A biaxial molecular magnet of spin 33/2 in a field along its hard axis: bounds from sums of squares

A giant spin has the anisotropy D S_z² + E′(S_x² − S_y²), with D = −1 and E′ = 0.3, so that z is its easy axis and x its hard one. The Zeeman field is (15, 0, 0). On the 34 states of S = 33/2, with [S_x, S_y] = iS_z,
H = 0.3 S_x² − 0.3 S_y² − S_z² − 15 S_x.
Bound the lowest eigenvalue E.

Bounds are rounded outwards (lower ones down, upper ones up). Gaps and percentages come from the printed numbers, unless stated otherwise.

A coherent state along the unit vector n has ⟨S_x²⟩ = 264 n_x² + 8.25, so ⟨H⟩ = 79.2 n_x² − 79.2 n_y² − 264 n_z² − 247.5 n_x − 8.25. At n = (0.36, 0, √0.8704), E ≤ −316.871. At the unrounded minimum the curvatures of ⟨H⟩/S are 22.40 and 36.19, so harmonic fluctuations would lower its −316.8714 by (√36.19 − √22.40)²/4, to −317.2829 (uncertified). With m the projection on the unrounded best n, the states m = 31/2 and 29/2 lie 29.3 and 57.1 above m = 33/2, and |⟨33/2|H|29/2⟩| ≈ 4.95. Mixing m ≥ 29/2 gives E ≤ −317.3006, m ≥ 25/2 gives E ≤ −317.3132 and m ≥ 17/2 gives E ≤ −317.3138.

Berezin–Lieb. H is an integral over coherent-state projectors, which resolve the identity, of a function found by S_x → 17.5 n_x and S_x² → 17.5·18 n_x² − 8.75. So E is at least that function's minimum on the sphere. The function is 94.5 n_x² − 94.5 n_y² − 315 n_z² − 262.5 n_x + 8.75. Adding 315 (n² − 1) and completing squares, E ≥ 8.75 − 315 − 131.25²/409.5 ≥ −348.318.

Real squares. Adding 1 times the Casimir S_x² + S_y² + S_z² = 288.75 gives H + 288.75 = 1.3 S_x² + 0.7 S_y² − 15 S_x. Completing each square, E ≥ −288.75 − 7.5²/1.3 ≥ −332.020. Equality would need the sharp values S_x ≈ 5.77 and S_y = 0, against ΔS_y ΔS_z ≥ |⟨S_x⟩|/2 ≈ 2.885.

Complex squares are positive too, and bring in the commutators:
A = 1.3001 S_x − 7.496, A†A = 1.69026001 S_x² − 19.4910992 S_x + 56.190016,
B = 0.0001 S_z − 0.008 iS_y, B†B = 0.000064 S_y² + 0.00000001 S_z² − 0.0000008 S_x.
With 1.0001 times the Casimir,
H + 288.778875 = 1.3001 S_x² + 0.7001 S_y² + 0.0001 S_z² − 15 S_x = A†A/1.3001 + B†B/0.0001 + r S_y² − 7.496²/1.3001,
where r = 0.7001 − 0.008²/0.0001 ≈ 0.060 > 0. So E ≥ −288.778875 − 7.496²/1.3001 ≥ −331.999.

Diagonalization gives E ≤ −317.313887, which is about 0.442 below the best coherent state's −316.8714. Gaps are shares of that 0.442. The ground state's unrounded moments give ⟨A†A/1.3001⟩ ≈ 7.3, ⟨B†B/0.0001⟩ ≈ 6.7 and ⟨r S_y²⟩ ≈ 0.64. The harmonic estimate is too high by 7.0%. The best sums of squares of polynomials of degree d in the spin give these bounds, beside the (uncertified) moments of their dual solutions. Each row has its own certificate, which isn't printed, so d = 1 can beat the rounded squares above.
d | operators | E ≥ | gap | ⟨S_x²⟩ | ⟨S_y²⟩ | ⟨S_z²⟩ | ⟨S_x⟩ | time
1 | 4 | −331.996443 | 3322% | 33.24 | 0.03 | 255.47 | 5.77 | 30 ms
2 | 9 | −317.322861 | 2.0% | 40.42 | 10.67 | 237.66 | 5.91 | 50 ms
3 | 16 | −317.313933 | 0.010% | 40.51 | 10.58 | 237.66 | 5.91 | 0.2 s
4 | 25 | −317.313889 | 0.00045% | 40.51 | 10.58 | 237.66 | 5.91 | 0.4 s
exact | – | −317.313888 | – | 40.51 | 10.58 | 237.66 | 5.91 | –

For other spins, with the linear terms multiplied by S/16.5, the energy, that scale and each method's gap are below. The row S = 33/2 uses the figures above, and the others unrounded ones.
S | E ≤ | scale | Berezin–Lieb | real squares | d = 1 | d = 2
4 | −19.033 | 0.127 | 6527% | 2767% | 2752% | 4.8%
8 | −75.064 | 0.215 | 7238% | 3304% | 3294% | 4.8%
33/2 | −317.313 | 0.442 | 7015% | 3327% | 3322% | 2.0%
33 | −1265.624 | 0.885 | 6889% | 3329% | 3327% | 0.98%
66 | −5055.361 | 1.77 | 6829% | 3332% | 3330% | 0.49%